Bottom of the lowest band, from local energies, in an orthorhombic lattice with space group Pnc2

A particle in the infinite continuum has H = −∇² + V, where

V = −1.5 C₁ + 2.5 C₂ + 2 C₃ − 2.5 C₄
C₁ = cos x
C₂ = sin x sin y
C₃ = cos y cos z
C₄ = cos x cos y sin z

The coordinates are the phases bᵢ·r of the cell's reciprocal basis, so ∇² = ∂x² + 1.5∂y² + 2∂z², with energies in units of ħ²b₁²/2m. Reciprocal vectors G = (h, j, l) have integer entries, and |G|² = h² + 1.5j² + 2l². Bound the least energy E₀, which is measured from V's mean.

Bounds are rounded outwards (lower ones down, upper ones up). Percentages come from the printed numbers.

Term by term V ≥ −(1.5×1 + 2.5×1 + 2×1 + 2.5×1) = −8.5, and subdividing the cell proves V ≥ v = −4.71. To improve on E₀ ≥ −4.71, write H = (∇ + ∇S)†·(∇ + ∇S) + ε, with S real and periodic. Here ε = V + ∇²S − |∇S|² is the local energy of exp(−S). The first term is nonnegative and annihilates exp(−S), so min ε ≤ E₀ ≤ max ε (Barta).

Build S from C₁, C₂, C₃ and C₄. Each symmetrized wave C below has −∇²C = tC, so its coefficient in ∇Cᵢ·∇Cⱼ is that in CᵢCⱼ times (tᵢ + tⱼ − t)/2.

wave | t | size at most
C₁ | 1 | 1
C₂ | 2.5 | 1
C₃ | 3.5 | 1
C₄ | 4.5 | 1
C₅ = cos y sin z | 3.5 | 1
C₆ = cos 2x | 4 | 1
C₇ = cos x cos y cos z | 4.5 | 1
C₈ = sin 2x sin y | 5.5 | 1
C₉ = cos 2y | 6 | 1
C₁₀ = cos 2x cos y sin z | 7.5 | 1
C₁₁ = cos 2z | 8 | 1
C₁₂ = sin x sin 2y cos z | 9 | 1
C₁₃ = cos x sin 2z | 9 | 1
C₁₄ = cos 2x cos 2y | 10 | 1
C₁₅ = sin 2x sin 2y sin z | 12 | 1
C₁₆ = cos 2x cos 2z | 12 | 1
C₁₇ = cos 2y cos 2z | 14 | 1
C₁₈ = cos x cos 2y sin 2z | 15 | 1
C₁₉ = cos 2x cos 2y cos 2z | 18 | 1

C₁² = 1/2 + (1/2) C₆, so |∇C₁|² = 1/2 − (1/2) C₆
C₁C₂ = (1/2) C₈, so ∇C₁·∇C₂ = −(1/2) C₈
C₁C₃ = C₇, so ∇C₁·∇C₃ = 0
C₁C₄ = (1/2) C₅ + (1/2) C₁₀, so ∇C₁·∇C₄ = (1/2) C₅ − (1/2) C₁₀
C₂² = 1/4 − (1/4) C₆ − (1/4) C₉ + (1/4) C₁₄, so |∇C₂|² = 5/8 − (1/8) C₆ + (1/8) C₉ − (5/8) C₁₄
C₂C₃ = (1/2) C₁₂, so ∇C₂·∇C₃ = −(3/4) C₁₂
C₂C₄ = (1/4) C₁₅, so ∇C₂·∇C₄ = −(5/8) C₁₅
C₃² = 1/4 + (1/4) C₉ + (1/4) C₁₁ + (1/4) C₁₇, so |∇C₃|² = 7/8 + (1/8) C₉ − (1/8) C₁₁ − (7/8) C₁₇
C₃C₄ = (1/4) C₁₃ + (1/4) C₁₈, so ∇C₃·∇C₄ = −(1/8) C₁₃ − (7/8) C₁₈
C₄² = 1/8 + (1/8) C₆ + (1/8) C₉ − (1/8) C₁₁ + (1/8) C₁₄ − (1/8) C₁₆ − (1/8) C₁₇ − (1/8) C₁₉, so |∇C₄|² = 9/16 + (5/16) C₆ + (3/16) C₉ − (1/16) C₁₁ − (1/16) C₁₄ + (3/16) C₁₆ + (5/16) C₁₇ + (9/16) C₁₉

For S = s₁C₁ + s₂C₂ + s₃C₃ + s₄C₄, ε has mean −0.5 s₁² − 0.625 s₂² − 0.875 s₃² − 0.5625 s₄², and its terms include C₁ times −1.5 − s₁, C₂ times 2.5 − 2.5 s₂, C₃ times 2 − 3.5 s₃ and C₄ times −2.5 − 4.5 s₄.

The coefficients −1.5, 1, 4/7 and −5/9 would make ∇²S cancel V. Tuned for a term-by-term estimate, S = 0.47 C₂ + 0.42 C₃ − 0.55 C₄ gives
ε = −0.46256875 − 1.5 C₁ + 1.325 C₂ + 0.53 C₃ − 0.025 C₄ − 0.06691875 C₆ − 0.10638125 C₉ + 0.04095625 C₁₁ + 0.2961 C₁₂ − 0.05775 C₁₃ + 0.15696875 C₁₄ − 0.323125 C₁₅ − 0.05671875 C₁₆ + 0.05981875 C₁₇ − 0.40425 C₁₈ − 0.17015625 C₁₉.
The waves add up to at most 5.120 in size, so E₀ ≥ −5.59, which is no better than v.

Tuned for the true minimum, S = −0.47 C₁ + 0.49 C₂ + 0.4 C₃ − 0.44 C₄ gives
ε = −0.5094125 − 1.03 C₁ + 1.275 C₂ + 0.6 C₃ − 0.52 C₄ − 0.2068 C₅ + 0.0799625 C₆ − 0.2303 C₈ − 0.0863125 C₉ + 0.2068 C₁₀ + 0.0321 C₁₁ + 0.294 C₁₂ − 0.044 C₁₃ + 0.1621625 C₁₄ − 0.2695 C₁₅ − 0.0363 C₁₆ + 0.0795 C₁₇ − 0.308 C₁₈ − 0.1089 C₁₉.
At (0, 0, π), ε ≈ −2.02, and subdivision proves −2.06 ≤ ε ≤ 1.9 everywhere.

Since min ε is concave in S, it can be maximized numerically, and then proved by subdivision. The listed waves join S in order of their terms' sizes in the last ε above. The shortfall is measured from the upper end of −1.5012 ≤ E₀ ≤ −1.5011, which Ritz's method and a Schur complement give in 486 fully symmetric functions (the ground state is positive, so it has that symmetry).

waves in S | rounded coefficients of C₁, C₂, C₃, C₄ | E₀ ≥ | relative shortfall | time
C₁, C₂, C₃ and C₄ | −0.47, 0.50, 0.40, −0.44 | −2.06 | 37% | 95 ms
+ C₁₂, C₁₈ | −0.39, 0.51, 0.44, −0.49 | −1.99 | 33% | 0.3 s
+ C₅, C₈, C₁₅ | −0.53, 0.54, 0.47, −0.40 | −1.81 | 21% | 0.4 s
+ C₆, C₉, C₁₀, C₁₄, C₁₉ | −0.75, 0.68, 0.48, −0.43 | −1.69 | 13% | 3.2 s
+ C₇, C₁₁, C₁₃, C₁₆, C₁₇ | −0.78, 0.68, 0.47, −0.45 | −1.64 | 9.3% | 0.6 s
+ 19 more from the previous row's ε | −0.87, 0.71, 0.47, −0.46 | −1.580 | 5.3% | 1.2 s

The dual of the first row minimizes the energy over densities subject only to the uncertainty relation ⟨−∇²⟩ ≥ (1/4) ⟨C₁⟩²/⟨1/2 − (1/2) C₆⟩ and those for other mixtures of C₁, C₂, C₃ and C₄. These means are uncertified:

mean of | relaxed density | ground state
C₁ | 0.68 | 0.64
C₂ | −0.21 | −0.23
C₃ | −0.31 | −0.22
C₄ | 0.26 | 0.15
−∇² | 0.77 | 0.87

Second-order perturbation theory gives −1.5²×(1/2)/1 − 2.5²×(1/4)/2.5 − 2²×(1/4)/3.5 − 2.5²×(1/8)/4.5 ≈ −2.209, which is provably too low, by about 47% of |E₀|.